Two-electron density-matrix bounds for malononitrile (C₃H₂N₂), (12e, 12o)

The model geometry is C2v, with these bond lengths in Å: C1–N1, C3–N2 1.14; C1–C2, C2–C3 1.45; C2–H1, C2–H2 1.10. Angles: N1–C1–C2 180°, C2–C3–N2 180°, C3–C2–C1 110°, H1–C2–C1 109°. H is the Coulomb Hamiltonian of 12 electrons in the 12 natural orbitals of a ¹A₁ CASSCF/cc-pVDZ solution, with 11 inner orbitals (6 a₁, 1 b₁, 4 b₂) kept full. This finite model is defined by its integrals in double precision, and its lower bounds say nothing about the continuum.

Orbitals (C2v labels; main atomic weights):
1 (a₁): σ(C–C); C2 2p 35%, C1/C3 2p 27%, C1/C3 2s 23%
2 (b₂): σ(C–C); C2 2p 48%, C1/C3 2s 27%
3 (a₁): π(C–N); N 2p 50%, C1/C3 2p 49%
4 (b₁): π(C–N); N 2p 53%, C1/C3 2p 45%
5 (a₂): π(C–N); N 2p 52%, C1/C3 2p 48%
6 (b₂): π(C–N); N 2p 56%, C1/C3 2p 44%
7 (a₁): π*(C–N); N 2p 50%, C1/C3 2p 47%
8 (a₂): π*(C–N); C1/C3 2p 53%, N 2p 47%
9 (b₁): π*(C–N); C1/C3 2p 50%, N 2p 46%
10 (b₂): π*(C–N); C1/C3 2p 55%, N 2p 44%
11 (a₁): σ*(C–C); C1/C3 2s 31%, C2 2p 25%, C2 2s 25%
12 (b₂): σ*(C–C); C2 2p 49%, C1/C3 2s 32%

The determinant Φ with occupations |222222000000⟩ lies at −223.6567 hartree. E is H's lowest singlet eigenvalue, in millihartree (mEh) from there, and −E will be called the correlation energy. How closely does each positivity condition bound E, and what does it forbid?

Energy bounds are rounded outwards (lower ones down, upper ones up). The gaps and percentages that follow come from the printed numbers, and are rounded down where marked ≥.

⟨H⟩ is linear in the one- and two-electron density matrices (the moments), so its minimum under conditions that every state obeys is a lower bound, here certified in interval arithmetic. The minimizing moments are called the optimum. With annihilators a, occupations n = a†a and their total N, ⟨B†B⟩ ≥ 0 for any linear combination B of monomials aa (D), a†a† (Q) or a†a (G). For aaa (T1) or a†aa (T2), the three-electron terms cancel in ⟨B†B + BB†⟩ ≥ 0. The moments are spin-invariant, and obey the sum rules ⟨X(N − 12)⟩ = ⟨XS_z⟩ = 0 for X = 1 or a†a. So the 12 electrons form 21 singlet and 45 triplet pairs, as do the 12 holes. The 1,446 distinct moments fill blocks of these sizes.
operators | A₁ | A₂ | B₁ | B₂
D, Q, spin 0 | 26 | 16 | 16 | 20
D, Q, spin 1 | 14 | 16 | 16 | 20
G, spin 0 | 40 | 32 | 32 | 40
G, spin 1 | 40 | 32 | 32 | 40
T1, spin 1/2 | 148 | 138 | 138 | 148
T1, spin 3/2 | 52 | 58 | 58 | 52
T2, spin 1/2 | 448 | 416 | 416 | 448
T2, spin 3/2 | 200 | 196 | 196 | 200

H couples Φ by V = 161 mEh to a function with occupations |222112011000⟩ that lies Δ = 1518 above it, so those two alone reach about Δ/2 − √(V² + Δ²/4) = −17. Full CI (57,008 ¹A₁ functions) gives a state Ψ with the leading weights |222222000000⟩ 0.867, |222112011000⟩ 0.016, |221221100100⟩ 0.016, |221212110000⟩ 0.0057, |221122101000⟩ 0.0055, |222211010100⟩ 0.0055 and occupations 1.984, 1.980, 1.939, 1.938, 1.938, 1.935, 0.067, 0.063, 0.061, 0.060, 0.018, 0.016. Ψ proves E ≤ −202.177 and is numerically exact, so a lower bound's gap to that is its own slack. Among cheaper upper bounds, CISD (193 functions) gives −181, CISDT (1,523 functions) gives −182.3 and CISDTQ (7,174 functions) gives −201.02.

In the ladder, Pauli caps each spin orbital at one electron. An eigenvalue is the least value of a condition's mean square over B with coefficients of norm 1, and the last column has those below −10⁻⁵ of the next two conditions, at each optimum.
conditions | E ≥ | gap | gap over −E | seconds | eigenvalues
D | −9239 | 9036.823 | 4470% | 0.9 | Q −2.1, G −15
D+Pauli | −8571 | 8368.823 | 4139% | 0.9 | Q −1.0, G −9.7
DQ | −5415 | 5212.823 | 2578% | 0.9 | G −5.0, T1 −0.50
DG | −236.2 | 34.023 | 17% | 1.6 | Q −0.049, T1 −0.049
DQG | −226.6 | 24.423 | 12% | 1.4 | T1 −0.0087, T2 −0.015
DQG+T1 | −213.24 | 11.063 | 5.5% | 4.8 | T2 −0.0053
DQG+T2 | −204.096 | 1.919 | 0.95% | 40 | –
DQG+T1+T2 | −204.096 | 1.919 | 0.95% | 43 | –

D alone lets orbital 1 [σ(C–C)] hold 2.86 electrons, and Pauli closes 7.4% of the D gap.

The D+Pauli optimum violates Q, for example on orbitals 1 [σ(C–C)] and 3 [π(C–N)]. For B = a†₁↑a†₃↑, B†B = (1−n₁↑)(1−n₃↑) = 1 − n₁↑ − n₃↑ + n₁↑n₃↑ has the rounded mean 0.000 in Ψ, but −0.883 in that optimum. In all, Q closes 38% of the D+Pauli gap. Imposing this inequality alone gains next to nothing. All of Q on these 2 orbitals gives E ≥ −8437, or 4.2% of the gain from Q.

The DQ optimum violates G, for example on orbitals 2 [σ(C–C)], 4 [π(C–N)] and 12 [σ*(C–C)]. Take B₁ = a†₄↑a₁₂↑ and B₂ = a†₄↑a₂↑.
rounded mean of | Ψ | DQ
B₁†B₁ = (1−n₄↑)n₁₂↑ = n₁₂↑ − n₄↑n₁₂↑ | 0.000 | −0.235
B₂†B₂ = n₂↑(1−n₄↑) = n₂↑ − n₂↑n₄↑ | 0.030 | −0.286
B₁†B₂ = (1 − n₄↑)a†₁₂↑a₂↑ | 0.000 | 0.760
The last column's −0.286 for B₂ is already impossible, and the cross term makes it worse. For B = B₁ − B₂, ⟨B†B⟩ = −0.235 − 0.286 − 2×0.760 = −2.041, against 0.030 in Ψ. In all, G closes 99.5% of the DQ gap. Imposing this 2×2 block alone gains next to nothing. All of G on these 3 orbitals gains next to nothing.

The DG optimum violates Q, for example on orbitals 2 [σ(C–C)], 6 [π(C–N)] and 7 [π*(C–N)]. Take B₁ = a†₇↑a†₇↓, B₂ = a†₆↑a†₆↓ and B₃ = a†₂↑a†₂↓.
rounded mean of | Ψ | DG
B₁†B₁ = (1−n₇↑)(1−n₇↓) = 1 − n₇↑ − n₇↓ + n₇↑n₇↓ | 0.944 | 0.947
B₂†B₂ = (1−n₆↑)(1−n₆↓) = 1 − n₆↑ − n₆↓ + n₆↑n₆↓ | 0.011 | 0.012
B₃†B₃ = (1−n₂↑)(1−n₂↓) = 1 − n₂↑ − n₂↓ + n₂↑n₂↓ | 0.005 | 0.009
B₁†B₂ = a₇↓a₇↑a†₆↑a†₆↓ = a†₆↑a†₆↓a₇↓a₇↑ | −0.070 | −0.092
B₁†B₃ = a₇↓a₇↑a†₂↑a†₂↓ = a†₂↑a†₂↓a₇↓a₇↑ | −0.014 | −0.074
B₂†B₃ = a₆↓a₆↑a†₂↑a†₂↓ = a†₂↑a†₂↓a₆↓a₆↑ | 0.002 | −0.002
For B = B₁ + 5B₂ + 5B₃, the last column gives ⟨B†B⟩ = 0.947 + 25×0.012 + 25×0.009 − 10×0.092 − 10×0.074 − 50×0.002 = −0.288, against 0.604 in Ψ. In all, Q closes 28% of the DG gap. Imposing this 3×3 block alone gains next to nothing. All of Q on these 3 orbitals gains next to nothing.

The DQG optimum violates T1, for example on orbitals 2 [σ(C–C)], 7 [π*(C–N)] and 11, 12 [σ*(C–C)]. Take B₁ = a₁₂↑a₁₁↑a₂↓ and B₂ = a₁₂↑a₇↓a₂↑ (braces are anticommutators).
rounded mean of | Ψ | DQG
{B₁†, B₁} = n₂↓n₁₁↑n₁₂↑ + (1−n₂↓)(1−n₁₁↑)(1−n₁₂↑) = 1 − n₂↓ − n₁₁↑ − n₁₂↑ + n₂↓n₁₁↑ + n₂↓n₁₂↑ + n₁₁↑n₁₂↑ | 0.0027 | −0.0003
{B₂†, B₂} = n₂↑n₇↓n₁₂↑ + (1−n₂↑)(1−n₇↓)(1−n₁₂↑) | 0.0047 | −0.0004
{B₁†, B₂} = [n₁₂↑ + (1−n₁₂↑)]a†₂↓a†₁₁↑a₇↓a₂↑ = a†₂↓a†₁₁↑a₇↓a₂↑ | −0.0004 | −0.0015
The last column's −0.0004 for B₂ is already impossible, and the cross term makes it worse. For B = B₁ + B₂, ⟨B†B + BB†⟩ = −0.0003 − 0.0004 − 2×0.0015 = −0.0037, against 0.0066 in Ψ. In all, T1 closes 55% of the DQG gap. Imposing this 2×2 block alone gains next to nothing. All of T1 on these 4 orbitals gives E ≥ −226.4, or 1.5% of the gain from T1.

The DQG optimum violates T2, for example on orbitals 1 [σ(C–C)], 3 [π(C–N)] and 11 [σ*(C–C)]. Take B₁ = a†₃↓a₁₁↓a₁↑ and B₂ = a†₃↑a₁₁↑a₁↑.
rounded mean of | Ψ | DQG
{B₁†, B₁} = n₁↑(1−n₃↓)n₁₁↓ + (1−n₁↑)n₃↓(1−n₁₁↓) = n₃↓ − n₁↑n₃↓ + n₁↑n₁₁↓ − n₃↓n₁₁↓ | 0.0039 | 0.0005
{B₂†, B₂} = n₁↑(1−n₃↑)n₁₁↑ + (1−n₁↑)n₃↑(1−n₁₁↑) | 0.0037 | 0.0001
{B₁†, B₂} = −[n₁↑ + (1−n₁↑)]a†₃↑a†₁₁↓a₁₁↑a₃↓ = −a†₃↑a†₁₁↓a₁₁↑a₃↓ | 0.0000 | −0.0018
In the last column the cross term's size exceeds the Cauchy–Schwarz limit √(0.0005×0.0001) = 0.0002. For B = B₁ + B₂, ⟨B†B + BB†⟩ = 0.0005 + 0.0001 − 2×0.0018 = −0.0030, against 0.0076 in Ψ. In all, T2 closes 92% of the DQG gap. Imposing this 2×2 block alone gains next to nothing. All of T2 on these 3 orbitals gains next to nothing.

The DQG+T1 optimum violates T2, for example on orbitals 1 [σ(C–C)], 4 [π(C–N)], 8 [π*(C–N)] and 11, 12 [σ*(C–C)]. Take B₁ = a†₈↓a₁₂↓a₁₁↑, B₂ = a†₈↑a₁₂↑a₁₁↑, B₃ = a†₄↓a₁₁↑a₁↓ and B₄ = a†₄↑a₁₁↑a₁↑.
rounded mean of | Ψ | DQG+T1
{B₁†, B₁} = (1−n₈↓)n₁₁↑n₁₂↓ + n₈↓(1−n₁₁↑)(1−n₁₂↓) = n₈↓ − n₈↓n₁₁↑ − n₈↓n₁₂↓ + n₁₁↑n₁₂↓ | 0.03313 | 0.03473
{B₂†, B₂} = (1−n₈↑)n₁₁↑n₁₂↑ + n₈↑(1−n₁₁↑)(1−n₁₂↑) | 0.03124 | 0.03322
{B₃†, B₃} = n₁↓(1−n₄↓)n₁₁↑ + (1−n₁↓)n₄↓(1−n₁₁↑) | 0.00417 | 0.00205
{B₄†, B₄} = n₁↑(1−n₄↑)n₁₁↑ + (1−n₁↑)n₄↑(1−n₁₁↑) | 0.00361 | 0.00147
{B₁†, B₂} = −[n₁₁↑ + (1−n₁₁↑)]a†₈↑a†₁₂↓a₁₂↑a₈↓ = −a†₈↑a†₁₂↓a₁₂↑a₈↓ | 0.00039 | 0.00031
{B₁†, B₃} = −[n₁₁↑ + (1−n₁₁↑)]a†₄↓a†₁₂↓a₈↓a₁↓ = −a†₄↓a†₁₂↓a₈↓a₁↓ | 0.00269 | 0.00355
{B₁†, B₄} = −[n₁₁↑ + (1−n₁₁↑)]a†₄↑a†₁₂↓a₈↓a₁↑ = −a†₄↑a†₁₂↓a₈↓a₁↑ | 0.00205 | 0.00326
{B₂†, B₃} = −[n₁₁↑ + (1−n₁₁↑)]a†₄↓a†₁₂↑a₈↑a₁↓ = −a†₄↓a†₁₂↑a₈↑a₁↓ | 0.00205 | 0.00326
{B₂†, B₄} = −[n₁₁↑ + (1−n₁₁↑)]a†₄↑a†₁₂↑a₈↑a₁↑ = −a†₄↑a†₁₂↑a₈↑a₁↑ | 0.00269 | 0.00355
{B₃†, B₄} = −[n₁₁↑ + (1−n₁₁↑)]a†₁↓a†₄↑a₄↓a₁↑ = −a†₁↓a†₄↑a₄↓a₁↑ | 0.00032 | −0.00063
For B = B₁ + B₂ − 4B₃ − 5B₄, the last column gives ⟨B†B + BB†⟩ = 0.03473 + 0.03322 + 16×0.00205 + 25×0.00147 + 2×0.00031 − 8×0.00355 − 10×0.00326 − 8×0.00326 − 10×0.00355 − 40×0.00063 = −0.00966, against 0.14960 in Ψ. In all, T2 closes 83% of the DQG+T1 gap. Imposing this 4×4 block alone gains next to nothing. All of T2 on these 5 orbitals gains next to nothing.

The optima's moments, here and above, are uncertified. In this selection, n with no arrow counts both spins, and S is an orbital's spin.
rounded mean of | Ψ | DQG+T1+T2 | DQG+T1 | DQG | DQ
n₁ | 1.984 | 1.983 | 1.981 | 1.976 | 1.000
n₂ | 1.980 | 1.979 | 1.977 | 1.973 | 1.000
n₃ | 1.939 | 1.938 | 1.934 | 1.932 | 1.000
n₄ | 1.938 | 1.937 | 1.933 | 1.930 | 1.000
n₅ | 1.938 | 1.936 | 1.933 | 1.930 | 1.000
n₆ | 1.935 | 1.933 | 1.929 | 1.926 | 1.000
n₇ | 0.067 | 0.070 | 0.075 | 0.077 | 1.000
n₈ | 0.063 | 0.065 | 0.069 | 0.071 | 1.000
n₉ | 0.061 | 0.063 | 0.066 | 0.068 | 1.000
n₁₀ | 0.060 | 0.062 | 0.065 | 0.067 | 1.000
n₁₁ | 0.018 | 0.018 | 0.020 | 0.024 | 1.000
n₁₂ | 0.016 | 0.016 | 0.018 | 0.024 | 1.000
a†₇↑a†₇↓a₃↓a₃↑ | −0.071 | −0.072 | −0.069 | −0.069 | 0.010
a†₇↑a†₇↓a₆↓a₆↑ | −0.070 | −0.070 | −0.074 | −0.086 | −0.002
a†₈↑a†₈↓a₅↓a₅↑ | −0.068 | −0.069 | −0.074 | −0.079 | 0.008
S₈·S₉ | −0.014 | −0.014 | −0.013 | −0.016 | 0.710
S₄·S₅ | −0.013 | −0.014 | −0.014 | −0.014 | 0.166

So −204.096 ≤ E ≤ −202.177. CISD provably holds at least 181/226.6 ≥ 79.8% of the correlation energy by DQG, and 181/204.096 ≥ 88.6% by DQG+T1+T2.